O(8) quantum rotors on the simple cubic lattice

Each site of the infinite simple cubic lattice has a unit vector n with 8 components, whose squared angular momentum L² has levels l(l + 6). A site has 6 neighbours.
H = ½ Σ L_i² − 30 Σ_⟨ij⟩ n_i·n_j.
Bound the ground-state energy per site, e.

Bounds are rounded outwards (lower ones down, upper ones up). Gaps come from the printed bounds.

Write the coupling as −90n·γn, where the matrix γ has 1/6 on bonds. Then −1 ≤ γ ≤ 1, and dropping L² gives e ≥ −90. Next give each bond the share |γ_ij| of its ends' kinetic energy. Its ground state is rotation invariant, and there it is |γ_ij| times the pendulum L² − 180 cos θ, with cos θ = n_i·n_j, which is tridiagonal on the zonal harmonics C_l, since cos θ C_l = ((l + 6)C_(l+1) + l C_(l−1))/(2l + 6). Its off-diagonal entries are negative, so putting any positive numbers in place of the C_l bounds it by the least ratio of a row's value to its C_l. Successive ratios C_l/C_(l−1) = 0.677, 0.607, 0.545, 0.491, 0.443, 0.402, 0.37, 0.364, 0.468, 1, 1, … give at least −121.86. The shares add up to ½ per site, so e ≥ −60.930.

Completing a square gives L_i² ≥ div F_i − F_i² for any tangent field F_i. For a matrix B = b(γ), let F_i be the part of (Bn)_i tangent to the sphere, and s = n_i·(Bn)_i. Then L_i² ≥ 7(B_ii − s) + s² − (Bn)_i², and s² − 7s ≥ −49/4. What is left of H is a quadratic form in unit vectors, which its extreme eigenvalue bounds, so
e ≥ (7/2) tr b − 49/8 − ½ max(b² + 180γ),
with the trace taken per site and the maximum over −1 ≤ γ ≤ 1. Closed walks give tr γ² = 6/6² = 1/6, tr γ⁴ = 90/6⁴ and tr γ⁶ = 1860/6⁶, while tr γ = tr γ³ = tr γ⁵ = 0.
b = 10.5 − 8.57γ has tr b = 10.5 and b² + 180γ = 110.25 + 0.03γ + 73.4449γ² ≤ 183.725, so e ≥ −61.238.
b = 13.33 − 7.84γ − 4.89γ² has tr b = 12.515 and b² + 180γ = 177.6889 − 29.0144γ − 68.9018γ² + 76.6752γ³ + 23.9121γ⁴ ≤ 180.36, so e ≥ −52.503.
b = 13.42 − 6.71γ − 3.75γ² − 2.59γ³ has tr b = 12.795 and b² + 180γ = 180.0964 − 0.0964γ − 55.6259γ² − 19.1906γ³ + 48.8203γ⁴ + 19.425γ⁵ + 6.7081γ⁶ ≤ 180.137, so e ≥ −51.411.
The spherical model's b = √(180 − 180γ) has tr b ≥ 13.0770 by Gauss quadrature, so e ≥ −50.356, which is the spin-wave energy less 49/8.

From above, independent rotors with |ψ|² = exp(κ cos θ) have ⟨cos θ⟩ = m(κ) = I₄(κ)/I₃(κ) and energy (7/8)κm − 90m². At κ = 24, m = 0.862066 and e ≤ −48.780. If |ψ|² is the distribution of the directions of correlated Gaussian vectors, the bound is only −45.930.

The table collects the lower bounds, by the degree of b. Gaps to −48.780 are relative to the best trial state's zero-point energy, −48.780 + 90 = 41.220.
method | e ≥ | gap | seconds
single bonds | −60.930 | 29% | –
degree 1 | −61.238 | 30% | 0.006
degree 2 | −52.503 | 9.0% | 0.008
degree 3 | −51.411 | 6.4% | 0.01
degree 5 | −50.611 | 4.4% | 0.04
degree 8 | −50.415 | 4.0% | 0.1
square root | −50.356 | 3.8% | 0.1
So −50.356 ≤ e ≤ −48.780. Second-order perturbation theory gives −(3 × 900)/56 ≈ −48.214, above a trial state. Spin waves give −90 + 7/2 × 13.077 ≈ −44.23, above a trial state.
The structure factor S(k) averages to n² = 1 over the zone. For k ≠ 0, reflection positivity caps each component's susceptibility at 1/ε, with ε = 180(1 − γ(k)), and its double commutator with H is 7/8. So S(k) ≤ ½√(56/ε), whose average is at most ½√56 × 0.0832. The rest, at least 0.68, must sit at k = 0, which proves long-range order.

With N components, the coupling scaled as N(N − 1), and the better lower bound's gap relative to the size of the upper bound:
N | factor | e ≥ (bonds) | e ≥ (square root) | e ≤ | state | gap
2 | 1/28 | −2.352 | −2.104 | −2.007 | product | 4.8%
3 | 3/28 | −6.801 | −5.863 | −5.634 | product | 4.1%
5 | 5/14 | −22.06 | −18.52 | −17.88 | product | 3.6%
9 | 9/7 | −78.18 | −64.41 | −62.42 | product | 3.2%
16 | 30/7 | −258.21 | −210.80 | −204.73 | product | 3.0%
32 | 124/7 | −1061.70 | −861.31 | −842.61 | Gaussian | 2.2%